Two protons and three neutrons in the 0g9/2 shell with an attraction in J = 1 pairs alone: bounds on the lowest I = 3/2, T = 1/2 level

Two protons and three neutrons occupy one j = 9/2 orbit, a finite basis of 20 states. In MeV,
H = −n₁,
where n_J counts the pairs of angular momentum J = 0, …, 9 (isospin 1 for even J, 0 for odd). The lowest level thus has as many J = 1 pairs as its quantum numbers permit. Bound E, the lowest of the nine levels with total spin I = 3/2 and isospin T = 1/2.

Bounds are rounded outwards (lower ones down, upper ones up). Gaps and percentages come from the printed numbers.

⟨H⟩ depends only on the mean n_J ≥ 0, so minimizing it under any conditions that every state obeys bounds E from below. There are 5·4/2 = 10 pairs, so E ≥ 10·(−1) = −10. Written as a sum over pairs, T² fixes Y = n₀ + n₂ + n₄ + n₆ + n₈ at T(T + 1)/2 + 3·5·3/8 = 6. Likewise I² fixes X = 2 n₁ + 6 n₂ + 12 n₃ + 20 n₄ + 30 n₅ + 42 n₆ + 56 n₇ + 72 n₈ + 90 n₉ at I(I + 1) + 5·3·j(j + 1) = 15/4 + 1485/4 = 375. These sum rules give −4.00, at n₁ = 4, n₆ = 13/6 and n₈ = 23/6.

The square of the rank-k multipole operator (k = 2, …, 9) can't be negative. Recoupled into pairs, it is G_k = 5 + 2 Σ R_k(J) n_J ≥ 0, with R_k(J) = −10(−1)^J{9/2 9/2 J; 9/2 9/2 k} (a 6j symbol). The isovector one (k ≥ 1) is G′_k = 15 + 2 (Σ_(J even) − 3 Σ_(J odd)) R_k(J) n_J ≥ 0. The SO(5) quasi-spin Casimir gives n₀ = [(5 − v)(21 − v)/4 + t(t + 1) − 3/4]/10 at seniority v and reduced isospin t. State counting allows (v, t) = (3, 3/2), (3, 1/2) and (5, 1/2), with n₀ = 6/5, 9/10 and 0, so n₀ ≤ 6/5.

Of these 18 inequalities the minimum violates five. Each step imposes the violated one that raises the bound most. Only the closest runners-up are named, and bounds come from the unrounded minima.
1. G′₉ = 15 − (92378 n₀ + 226746 n₁ + 50388 n₂ + 81396 n₃ + 11628 n₄ + 11628 n₅ + 969 n₆ + 513 n₇ + 19 n₈ + 3 n₉)/46189 is −4.68 there. Imposing G′₉ ≥ 0 gives E ≥ −3.04, at n₁ ≈ 3.037, n₆ ≈ 3.901, n₇ ≈ 0.9635 and n₈ ≈ 2.099. In its place, G₃ (which was −4.0) would give −3.34, G′₂ (which was −9.6) would give −3.39 and G′₄ (which was −0.97) would give −3.88.
2. G′₂ = 15 + (66 n₀ − 174 n₁ + 43 n₂ − 69 n₃ + n₄ + 57 n₅ − 32 n₆ + 96 n₇ − 12 n₈ − 108 n₉)/33 is −2.8 there. Imposing G′₂ ≥ 0 gives E ≥ −2.97, at n₁ ≈ 2.967, n₄ ≈ 1.566, n₆ ≈ 1.312, n₇ ≈ 1.033 and n₈ ≈ 3.122. In its place, G₃ (which was −0.70) would give −3.04.
3. G₃ = 5 − (6006 n₀ + 4550 n₁ + 2093 n₂ − 555 n₃ − 2429 n₄ − 2709 n₅ − 1120 n₆ + 1568 n₇ + 2940 n₈ − 1764 n₉)/3003 is −1.34 there. Imposing G₃ ≥ 0 gives E ≥ −2.75, at n₁ = 11/4, n₄ = 47/44, n₅ = 5/4, n₆ ≈ 1.48 and n₈ = 69/20. In its place, G′₄ (which was −0.19) would give −2.97.
4. G₅ = 5 − (858 n₀ + 338 n₁ − 247 n₂ − 387 n₃ − 17 n₄ + 339 n₅ + 104 n₆ − 376 n₇ + 204 n₈ − 36 n₉)/429 is −0.11 there. Imposing G₅ ≥ 0 gains nothing, but moves the minimum to n₁ = 11/4, n₄ ≈ 1.04, n₅ ≈ 1.19, n₆ ≈ 1.58, n₇ = 4/65 and n₈ ≈ 3.38.
Now all 18 hold, and G′₉ is no longer tight. The linear program's multipliers give a certificate, in which no term after the first is negative in this sector. Using Σ n_J = 10,
H = −11/4 + (5/11) n₀ + (1/4) n₂ + (13/28) n₃ + (1/16) G′₂ + (13/80) G₃ + (2/11) (Y − 6) + (1/165) (X − 375) ≥ −11/4.
Leaving out one group at a time, the linear program falls to −3.34 without the G′_k and to −2.97 without the odd-rank G_k, and can spare seniority or the even-rank G_k.

Trial states in this sector bound E from above. One of greatest G₂, with n_J ≈ 0.64, 0.49, 1.50, 0.57, 1.84, 0.40, 1.65, 0.46, 0.38, 2.08, gives E ≤ −0.48. The best I = 3/2, T = 1/2 vector in 347 determinants (60 ms), with n_J ≈ 0.0003, 1.03, 0.92, 0.50, 1.10, 1.25, 1.93, 1.07, 2.04, 0.15, gives E ≤ −1.02. The best vector's excess of 1.73 MeV over −2.75 comes from the certificate's terms (multiplier times value in the unrounded state), led by (1/16)·11.9 for G′₂ (43%), (13/80)·3.16 for G₃ (30%), (13/28)·0.502 for n₃ (13%) and (1/4)·0.924 for n₂ (13%). The other 1% is rounding.

For O of the form a†a†a† (T1) or a†a†a (T2), the three-body terms of O†O + OO† ≥ 0 cancel, which leaves 49 matrix conditions on the n_J, of size ≤ 10. Another minimum of the linear program violates 22, above all T2 at rank 1/2 and isospin 1/2. That one implies −2 n₀ − 69 n₁ + 47 n₂ + 102 n₃ + 18 n₄ + 70 n₅ + 34 n₆ + 25 n₇ − 11 n₈ + 14 n₉ ≥ 0, where step 4 has −70, and this cut alone gives −2.62. With all 49, a minimum (uncertified) has n_J ≈ 0.00, 2.29, 0.00, 0.14, 0.92, 0.19, 3.34, 1.35, 1.74, 0.04.
conditions | E ≥ | gap | time
sum rules | −4.00 | 373% | <1 ms
linear program | −2.75 | 216% | 2 ms
+ T1 | −2.75 | 216% | 20 ms
+ T2 | −2.29 | 159% | 90 ms
Gaps to the upper bound are shares of the 0.80 MeV of binding below −0.22, the mean energy of all T = 1/2 states. So −2.29 ≤ E ≤ −1.02 MeV, with the lower bound from the T2 row, whose own certificate isn't printed.

Adding ⟨H⟩ ≤ −1.02 and extremizing each n_J encloses its mean in the true lowest state.
J | linear program | + T1, T2
0 | 0.00 to 1.20 | 0.00 to 1.20
1 | 1.02 to 2.75 | 1.02 to 2.29
2 | 0.00 to 4.82 | 0.00 to 3.83
3 | 0.00 to 2.98 | 0.00 to 2.47
4 | 0.00 to 5.64 | 0.00 to 4.48
5 | 0.00 to 2.98 | 0.00 to 2.88
6 | 0.00 to 6.00 | 0.00 to 5.67
7 | 0.00 to 2.98 | 0.00 to 2.98
8 | 0.00 to 4.32 | 0.00 to 3.75
9 | 0.00 to 2.88 | 0.00 to 2.64
An average state of this isospin has n₁ = 12/55, so the lowest one has at least 4.6 times as many J = 1 pairs.